Bounds on the magnetization curve of the spin-1 Heisenberg antiferromagnet on a bond-depleted body-centred cubic lattice, J = (1, 1, 1, 1)

Spins 1 sit on an infinite body-centred cubic lattice with 1/6 of its bonds removed. Its 3D cell has three sites (A, B1, B2), and B1(1,1,0) is B1 shifted by (1,1,0) cells. Each cell's ten bonds form four symmetry classes:
class 1, J₁ = 1: A–B1, A–B1(1,1,0), A–B2, A–B2(1,1,0) (making one-dimensional strands)
class 2, J₂ = 1: B1–B2(0,0,−1), B1–B2(−1,−1,−1) (making chains)
class 3, J₃ = 1: A–A(1,0,0), A–A(0,1,0) (making sheets)
class 4, J₄ = 1: B1–B1(0,1,0), B2–B2(1,0,0) (making chains)
H = Σ J Sᵢ·Sⱼ − h Σ Sᶻᵢ counts each bond once, with ħ = 1. Bound the ground-state energy per site e at every h ≥ 0, and the field h* at which all spins become polarized.

Decimal bounds and ranges are rounded outwards (lower ends down, upper ends up). Gaps and the trial energy's size come from the rounded bounds.

Let c₁, c₂, c₃, c₄ be the mean of ⟨S·S⟩ over each class, and m that of ⟨Sᶻ⟩, which by site letter is m = (1/3)m(A) + (2/3)m(B). Then e = (4/3)c₁ + (2/3)c₂ + (2/3)c₃ + (2/3)c₄ − hm. A piece with total spin T has Tᶻ ≤ T, so any rising line under its levels, plotted against T, is an operator inequality in Tᶻ. Averaged over the piece's symmetry copies, it holds for these means in any state. S₁, S₂, … are a piece's spins as listed, and a sum of spins shares its letter with its quantum number.

The bond A–B1 has levels −2, −1, 1 at T = 0, 1, 2, so c₁ ≥ max[−2, m(A) + m(B) − 2, 2m(A) + 2m(B) − 3].
The bond B1–B2(0,0,−1) likewise gives c₂ ≥ max[−2, 2m(B) − 2, 4m(B) − 3].
The bond A–A(1,0,0) likewise gives c₃ ≥ max[−2, 2m(A) − 2, 4m(A) − 3].
The bond B1–B1(0,1,0) likewise gives c₄ ≥ max[−2, 2m(B) − 2, 4m(B) − 3].
(a) On the complete bipartite graph of 2 + 3 sites {A, A(1,1,0), A(1,0,0), B1(1,1,0), B2(1,1,0)}, K = S₁+S₂, L = S₃+S₄+S₅ and T = K+L give K·L = (1/2)T(T+1) − (1/2)L(L+1) − (1/2)K(K+1). Its lowest level for each T is −6, −8, −6, −3, 1, 6 at T = 0, 1, 2, 3, 4, 5, and Tᶻ averages to 3m(A) + 2m(B). So
  4c₁ + 2c₃ ≥ max[−8, 6m(A) + 4m(B) − 10, 9m(A) + 6m(B) − 12, 12m(A) + 8m(B) − 15, 15m(A) + 10m(B) − 19].
(b) On the square {B1, B2(−1,0,−1), B1(0,1,0), B2(0,0,−1)} (opposite corners first), K = S₁+S₂, L = S₃+S₄ and T = K+L give K·L = (1/2)T(T+1) − (1/2)L(L+1) − (1/2)K(K+1). Its lowest level for each T is −6, −5, −3, 0, 4 at T = 0, 1, 2, 3, 4, and Tᶻ averages to 4m(B). So
  2c₂ + 2c₄ ≥ max[−6, 4m(B) − 6, 8m(B) − 7, 12m(B) − 9, 16m(B) − 12].
(c) On the six-arm star {B1, A, B1(0,1,0), B1(0,−1,0), B2(0,0,−1), A(−1,−1,0), B2(−1,−1,−1)}, K = S₂+…+S₇ and T = S₁+K give S₁·K = (1/2)T(T+1) − (1/2)K(K+1) − 1. Its lowest level for each T is −2, −3, −4, −5, −6, −7, −1, 6 at T = 0, 1, 2, 3, 4, 5, 6, 7, and Tᶻ averages to 2m(A) + 5m(B). So
  2c₁ + 2c₂ + 2c₄ ≥ max[−7, 12m(A) + 30m(B) − 37, 14m(A) + 35m(B) − 43].
(d) On the eight-arm star {A, B1, B2, A(1,0,0), A(−1,0,0), A(0,1,0), A(0,−1,0), B1(1,1,0), B2(1,1,0)}, K = S₂+…+S₉ and T = S₁+K give S₁·K = (1/2)T(T+1) − (1/2)K(K+1) − 1. Its lowest level for each T is −2, −3, −4, −5, −6, −7, −8, −9, −1, 8 at T = 0, 1, 2, 3, 4, 5, 6, 7, 8, 9, and Tᶻ averages to 5m(A) + 4m(B). So
  4c₁ + 4c₃ ≥ max[−9, 40m(A) + 32m(B) − 65, 45m(A) + 36m(B) − 73].

Minimizing e under these, with c₁ ≤ 1, c₂ ≤ 1, c₃ ≤ 1, c₄ ≤ 1, |m(A)| ≤ 1 and |m(B)| ≤ 1, gives a broken line:
h | optimal c₁, c₂, c₃, c₄ | optimal m(A), m(B) | e ≥
0 to 6 | −13/9, −7/9, −29/36, −23/18 | 7/36, 13/36 | −23/6 − (11/36)h
6 to 9 | −5/6, −1/2, −4/3, −1 | 1/3, 1/2 | −3 − (4/9)h
9 to 12 | −1/4, 0, −1, 0 | 1/2, 3/4 | −1 − (2/3)h
12 to 15 | 5/12, 1, −1/3, 1 | 2/3, 1 | 5/3 − (8/9)h
above 15 | 1, 1, 1, 1 | 1, 1 | 10/3 − h
As e is concave in h, and its slope is at least −1, only the corners need proof, each by a positive combination of the inequalities:
  h = 0: e = (2/3)(c₁ + c₂ + c₄) + (2/3)(c₁ + c₃) ≥ −7/3 − 3/2 = −23/6
  h = 6: e = (2/3)(2c₁ + c₃ − 3m(A) − 2m(B)) + (2/3)(c₂ + c₄ − 4m(B)) ≥ −10/3 − 7/3 = −17/3
  h = 9: e = (1/3)(4c₁ + 2c₃ − 9m(A) − 6m(B)) + (2/3)(c₂ + c₄ − 6m(B)) ≥ −4 − 3 = −7
  h = 12: e = (2/3)(c₂ − 4m(B)) + (2/3)(c₄ − 4m(B)) + (2/3)(2c₁ + c₃ − 6m(A) − 4m(B)) ≥ −2 − 2 − 5 = −9
  h = 15: e = (4/3)(−m(B)) + (2/3)(c₂ − 4m(B)) + (2/3)(c₄ − 4m(B)) + (1/3)(4c₁ + 2c₃ − 15m(A) − 10m(B)) ≥ −4/3 − 2 − 2 − 19/3 = −35/3

Trial states give upper bounds. In the cone state the spins have azimuth 0° at A, 180° at B1, 180° at B2, advancing by 180°, 180° and 180° per cell along the axes, and one polar angle θ. So e ≤ −(10/3) sin²θ + (10/3) cos²θ − h cos θ, which is least at cos θ = (3/40)h, up to 1.
State 1 has all spins up: c₁ = 1, c₂ = 1, c₃ = 1, c₄ = 1 and m = 1, so e ≤ 10/3 − h.

The pieces are added one at a time below. Gaps are relative to 3.333, the size of the trial energy at h = 0. The last column is what the inequalities allow once e is at most the trial energy, before that is rounded.
h | e ≥ from bonds | with (a) | with (b) | with (c) | with (d) | e ≤ | gap | m over its saturated value
0 | −6.667 | −5.334 | −4.667 | −4.334 | −3.834 | −3.333 (cone) | 15% | ≤ 0.39
2.5 | −6.667 | −5.612 | −4.945 | −4.834 | −4.598 | −3.567 (cone) | 31% | ≤ 0.53
5 | −6.667 | −5.889 | −5.445 | −5.429 | −5.362 | −4.270 (cone) | 33% | 0.08 to 0.68
7.5 | −7.167 | −6.667 | −6.334 | −6.334 | −6.334 | −5.442 (cone) | 27% | 0.21 to 0.80
10 | −8.334 | −7.889 | −7.667 | −7.667 | −7.667 | −7.083 (cone) | 18% | 0.35 to 0.92
12.5 | −9.750 | −9.445 | −9.445 | −9.445 | −9.445 | −9.192 (cone) | 7.6% | 0.62 to 0.99

Above h = 15 the lower bound equals the polarized state's energy, so h* ≤ 15. The cone is lower than that state up to h = 40/3. Small tilts εu, with u = 2, −1, −1 on A, B1, B2 and reversed with each step along the first, second or third axis, do better. As Σ(uᵢ − uⱼ)² is 36, 8, 32 and 8 by class, they change a cell's energy by ε²/2 times hΣSᵢuᵢ² − ΣJSᵢSⱼ(uᵢ − uⱼ)² = 6h − 84, which is negative for h < 14. So 14.000 ≤ h* ≤ 15.000.